Li₃He¹⁰⁺ as a rectangle, lowest π state: a lower bound from the local energy of a combination of Slater functions

An electron moves around these fixed nuclei, with positions (x, y, z) in bohr:
  1: charge 2 at (3.4, 2.43, 0)
  2: charge 3 at (3.4, −1.57, 0)
  3: charge 3 at (−2.2, 2.43, 0)
  4: charge 3 at (−2.2, −1.57, 0)
E is the lowest level that is odd in z. In atomic units, without the constant repulsion between the nuclei, H = −∇²/2 + V, where V is the sum over the nuclei of −(charge)/(distance from the nucleus). The lowest such state is χ = z times a positive function, as it has no nodes beyond those that its symmetry forces. Since ∇²χ = 0, ∇²(χf) = χΔf, where Δf = ∇²f + 2∇χ·∇f/χ.
A variational calculation with many Gaussians gives E ≈ −2.745 (computed). The task is to prove a lower bound without a basis set.

Terms that are alike share a coefficient, and are written as sums:
  Σ is over all the nuclei
  Σ_C is over nucleus 3
  Σ_D is over nucleus 4
  Σ_K is over the pair (1, 2), 4.0 apart
  Σ_L is over the pair (3, 4), 4.0 apart
  Σ_M is over the pair (1, 3), 5.6 apart
  Σ_O is over the pair (1, 4), 6.9 apart
  Σ_P is over the pair (2, 3), 6.9 apart
Inside a sum, a is the electron's distance from the first nucleus and b from the second. So |∇a| = 1 and Δa = 4/a, and c = ∇a·∇b is the cosine of the angle between the directions to the two nuclei. Also r² = x² + y² + z².

For a positive function P, which may have cusps but no kink across a surface, the local energy of φ = χP is
  W = Hφ/φ = V − ΔP/(2P).
For any state ψ of this symmetry, integration by parts gives ⟨ψ|H − W|ψ⟩ = ∫|∇ψ − ψ∇φ/φ|²/2 ≥ 0, so E ≥ inf W (Barta's inequality). If P is a linear combination of fixed functions, W ≥ a given bound is one linear constraint on the coefficients for each point, so the best bound comes from linear programs, and needs no integrals. Only a few constraints are active. Adding a multiple of f to P changes W at the rate ((V − W)f − Δf/2)/P. The sum of these rates, weighted by the active constraints' Lagrange multipliers, is the rate at which the best bound starts to change, so it gives the coefficient's sign. The exception is an f that outgrows P far away, as a negative coefficient would then make P negative. Limits are for ε → 0⁺. Where W diverges, the constraint is that its leading coefficient is not negative, and the rates are those of that coefficient. The rates use the printed coefficients. Multipliers and optimized values are only computed. The multipliers add up to 1, apart from those where W diverges, and negligible ones are left out. “Proved” means that P > 0 and W ≥ the bound were verified for all configurations by interval arithmetic on boxes, with 1/r as a coordinate far away, and with each pole bounded through its coefficient. Proved bounds are rounded down, and the gaps and their percentages come from the bounds and E as printed.

Far away, W tends to −k²/2 if P falls off as exp(−kr), so the bound can only approach E if k ≤ √(−2E) ≈ 2.34. Start with equal orbitals on all the nuclei, P = Σ(exp(−2a)). At a nucleus, W has a pole with coefficient 4/P minus the charge. For one nucleus of each kind:
  nucleus 1: P ≈ 1.000, coefficient 2.000
  nucleus 2: P ≈ 1.000, coefficient 1.000
  nucleus 3: P ≈ 1.000, coefficient 1.000
  nucleus 4: P ≈ 1.000, coefficient 1.000
No pole is negative, and E ≥ −4.04 is proved, which leaves a gap of 1.3 to the computed E. W is lowest at (0.5, 0.3, 0), 3.3 from nucleus 4, which is constraint (1).

Each new term comes from a scan of simple ones, with exponents and constants sized from the variational calculation. Every candidate in turn is added, with all the coefficients roughly optimized, and is set aside if that fails or makes them very large. One of the rest is picked by how close its bound comes to the computed E, with a penalty for a long formula. The other candidates shown are sampled afterwards, favouring those that gain, but leaving out any that beat it or nearly tie. Pairs of the candidates shown are tried too, though some may be skipped. A pair is kept only if it looks clearly better than those tried that include the term picked and have no tiny coefficient. The search also tries dropping a term that it added earlier. These tries are reported only when they are adopted.

Round 1. About 200 candidates are tried for a term βf, including these:
  f = Σ_C(exp(−3a)), Δf = Σ_C((9 − 12/a) exp(−3a)).
  f = Σ_K(b² exp(−2a)), Δf = Σ_K((10 − 8b²/a + 4b² − 8bc) exp(−2a)). It outgrows P far away, so β ≥ 0.
  f = Σ_O(ab exp(−a − b)), Δf = Σ_O((4a/b + 4b/a − 6a − 6b + 2c + 2ab − 2ac − 2bc + 2abc) exp(−a − b)). It outgrows P far away, so β ≥ 0.
  f = Σ_M(exp(−a − b)), Δf = Σ_M((−4/a − 4/b + 2 + 2c) exp(−a − b)).
  f = Σ_P(ab exp(−1.5a − 1.5b)), Δf = Σ_P((4a/b + 4b/a − 9a − 9b + 2c + 4.5ab − 3ac − 3bc + 4.5abc) exp(−1.5a − 1.5b)).
  f = Σ_D(exp(−2a)), Δf = Σ_D((4 − 8/a) exp(−2a)).
  f = Σ_O(exp(−a − b)), Δf = Σ_O((−4/a − 4/b + 2 + 2c) exp(−a − b)).
With all the coefficients optimized again:
  f | rate at (1) | best β | bound
  Σ_C(exp(−3a)) | −0.015 | no gain (meaning under about 1% of what is left to gain)
  Σ_K(b² exp(−2a)) | −0.14 | no gain
  Σ_O(ab exp(−a − b)) | 5.0 | 17 | −3.53
  Σ_M(exp(−a − b)) | 0.26 | 34 | −3.85
  Σ_P(ab exp(−1.5a − 1.5b)) | 0.21 | 740 | −3.66
  Σ_D(exp(−2a)) | 0.016 | no gain
  Σ_O(exp(−a − b)) | 0.49 | 220 | −3.57
Keep Σ_O(ab exp(−a − b)), so that P = Σ(exp(−2a)) + β Σ_O(ab exp(−a − b)).
With β = 16, E ≥ −3.54 is proved, which leaves a gap of 0.80.
At the optimum, the active constraint is:
  (1) (−2.2, 0.9, 0), 1.5 from nucleus 3: multiplier 1

Round 2. About 200 candidates are tried for a term γf, including these:
  f = Σ_L(exp(−a − b)), Δf = Σ_L((−4/a − 4/b + 2 + 2c) exp(−a − b)).
  f = Σ_P(exp(−2a − b)), Δf = Σ_P((−8/a − 4/b + 5 + 4c) exp(−2a − b)).
  f = Σ_P(exp(−2b)/(2 + a)), Δf = Σ_P((−8/(b(2 + a)) + 4/(2 + a) − 4/(a(2 + a)²) + 4c/(2 + a)² + 2/(2 + a)³) exp(−2b)).
  f = Σ_M(a exp(−2b)), Δf = Σ_M((4/a − 8a/b + 4a − 4c) exp(−2b)).
With all the coefficients optimized again:
  f | rate at (1) | best γ | bound
  Σ_L(exp(−a − b)) | 0.27 | 1.1 | −3.30
  Σ_P(exp(−2a − b)) | −0.0000020 | no gain
  Σ_P(exp(−2b)/(2 + a)) | 0.013 | 4.4 | −3.51
  Σ_M(a exp(−2b)) | 0.41 | 0.11 | −3.51
Keep Σ_L(exp(−a − b)), so that P = Σ(exp(−2a)) + β Σ_O(ab exp(−a − b)) + γ Σ_L(exp(−a − b)).
With γ = 1 and β = 10, E ≥ −3.31 is proved, which leaves a gap of 0.57.
At the optimum, the active constraints are:
  (1) (3.26, −0.05, 0), 1.5 from nucleus 2: multiplier 0.996
  (2) (−1.4, −0.8, 0), 1.1 from nucleus 4: multiplier 0.004

Round 3. About 200 candidates are tried for a term δf, including these:
  f = Σ_K(exp(−2a − b)), Δf = Σ_K((−8/a − 4/b + 5 + 4c) exp(−2a − b)).
  f = Σ_K((b − a) exp(−2b)), Δf = Σ_K((−4/a + 4/b − 12 + 8a/b − 4a + 4b + 4c) exp(−2b)).
  f = Σ_K((a − b) exp(−2a)), Δf = Σ_K((4/a − 4/b − 12 + 8b/a + 4a − 4b + 4c) exp(−2a)).
  f = Σ_P(exp(−2a − b)).
  f = Σ_O(a exp(−2b)), Δf = Σ_O((4/a − 8a/b + 4a − 4c) exp(−2b)).
With all the coefficients optimized again:
  f | rates at (1), (2) | weighted sum | best δ | bound
  Σ_K(exp(−2a − b)) | 0.030, −0.0000016 | 0.030 | 9.1 | −3.22
  Σ_K((b − a) exp(−2b)) | 1.7, 0.00087 | 1.7 | 0.11 | −3.17
  Σ_K((a − b) exp(−2a)) | 0.27, −0.000089 | 0.27 | 0.19 | −3.25
  Σ_P(exp(−2a − b)) | 0.0012, −0.000018 | 0.0012 | 160 | −3.25
  Σ_O(a exp(−2b)) | −0.00074, −0.20 | −0.0015 | no gain
Keep Σ_K((b − a) exp(−2b)), so that P = Σ(exp(−2a)) + β Σ_O(ab exp(−a − b)) + γ Σ_L(exp(−a − b)) + δ Σ_K((b − a) exp(−2b)).
With δ = 0.1, γ = 8 and β = 5, E ≥ −3.18 is proved, which leaves a gap of 0.44.

So far, P = Σ(exp(−2a)) + 5 Σ_O(ab exp(−a − b)) + 8 Σ_L(exp(−a − b)) + 0.1 Σ_K((b − a) exp(−2b))
gives E ≥ −3.18. The gap is 16% of the binding energy, −E.

The search went further, and tried other values of k. Those steps are left out, as each gained little or was not proved, but they did lead to a better bound. The best one proved is E ≥ −3.07, which leaves a gap of 0.33, and comes from
  P = Σ(exp(−1.8a)) + 2.4 Σ_O(ab exp(−0.9a − 0.9b)) + 3 Σ_L(exp(−0.9a − 0.9b)) + 0.129 Σ_K((b − a) exp(−1.8b)) − 5z² exp(−1.8√(5 + r²))/(5 + r²).